Extinction rate of a population with infection, drift and coalescence

Each site of an infinite chain is empty (0) or holds a particle (1). Strings of adjacent sites change as follows:
1 → 0 at rate 1
10 → 11 and 01 → 11 at rate 0.25 each
01 → 10 at rate 0.5
11 → 10 and 11 → 01 at rate 0.5 each
Bound the gap α above the empty state: the supremum of the rates at which the mean particle number decays exponentially from every finite start.

Bounds are rounded outwards (lower ones down, upper ones up). Percentages come from the printed bounds.

Let [w] count the occurrences of a pattern w, with * for any site, and let a prime denote the expected rate of change. Empty sites can be eliminated, as in [10] = [1] − [11]. Then
[1]′ = −0.5[1] − 1.5[11]
[11]′ = 0.5[1] − 4[11] + [1*1] − 1.5[111]
[1*1]′ = [11] − 3[1*1] − 1.5[111] + [1**1] − 1.25[1*11] − 0.25[11*1]
[111]′ = 0.5[11] + 0.5[1*1] − 6.5[111] + 0.25[1*11] + 0.75[11*1] − 1.5[1111]

Lower bounds. These equations need not close. It is enough to find a combination F, at least a multiple of the particle number, with F′ ≤ −γF in every finite configuration; then α ≥ γ.
- F = [1] has F′ = −0.5[1] − 1.5[11]. On the configurations 1, 11, 101, 111, 1001, 1011, 1101, 1111, −F′/F is 0.50, 1.25, 0.50, 1.50, 0.50, 1.00, 1.00, 1.63. In general −F′ − 0.5F = 1.5[11] ≥ 0, so α ≥ 0.5.
- F = 8[1] − 3[11] = 5[1] + 3[01] has F′ = −5.5[1] − 3[1*1] + 4.5[111]. On the configurations 1, 11, 101, 111, 1001, 1011, 1101, 1111, −F′/F is 0.69, 0.85, 0.88, 0.83, 0.69, 0.93, 0.93, 0.83. In general −F′ − 0.68F = 0.06[1] + 0.54[11] + 1.5[011] + 3[101] ≥ 0, so α ≥ 0.68.
- F = 15[1] − 7[11] − 2[1*1] + 2[111] = 8[1] + 5[01] + 2[001] has F′ = −11[1] + 4.5[11] + 0.5[111] − 2[1**1] + 3[1*11] + 2[11*1] − 3[1111]. On the configurations 1, 11, 101, 111, 1001, 1011, 1101, 1111, −F′/F is 0.73, 0.76, 0.79, 0.76, 0.80, 0.76, 0.79, 0.76. In general −F′ − 0.73F = 0.05[1] + 0.11[11] + 0.96[101] + 0.5[0011] + 2[1001] + 0.5[1010] ≥ 0, so α ≥ 0.73.

Upper bounds. Ending the process once its particles span more than 3 sites only speeds the decay. The shapes 1, 11, 101, 111 then have the generator G = [[−1.5,0.5,0,0], [3,−4,0.5,0.5], [2,0.5,−4,0.5], [0,3,2,−6]]. The vector f = (11, 14, 11, 12) has −Gf = (9.5, 11.5, 9, 8) ≤ 0.864f, so α ≤ 0.864. Widths 2, 4, 6, 9, 12 with f optimized give 1.00, 0.792, 0.7556, 0.74746, 0.746774 (the last in 4 s).

An F with F′ ≥ −γF likewise gives α ≤ γ. Linear programs over the patterns up to each length, verified in integers, give:
length | α ≥ | α ≤ | seconds
1 | 0.500 | 2.00 | 0.2
2 | 0.697 | 1.08 | 0.2
3 | 0.7410 | 0.852 | 0.2
4 | 0.74588 | 0.787 | 0.2
5 | 0.74657 | 0.764 | 0.3
6 | 0.746680 | 0.7538 | 0.4
8 | 0.746710 | 0.7480 | 7

So 0.746710 ≤ α ≤ 0.746774, a width of 0.0086% of the upper bound. Counts of single sites reach 67% of the upper bound.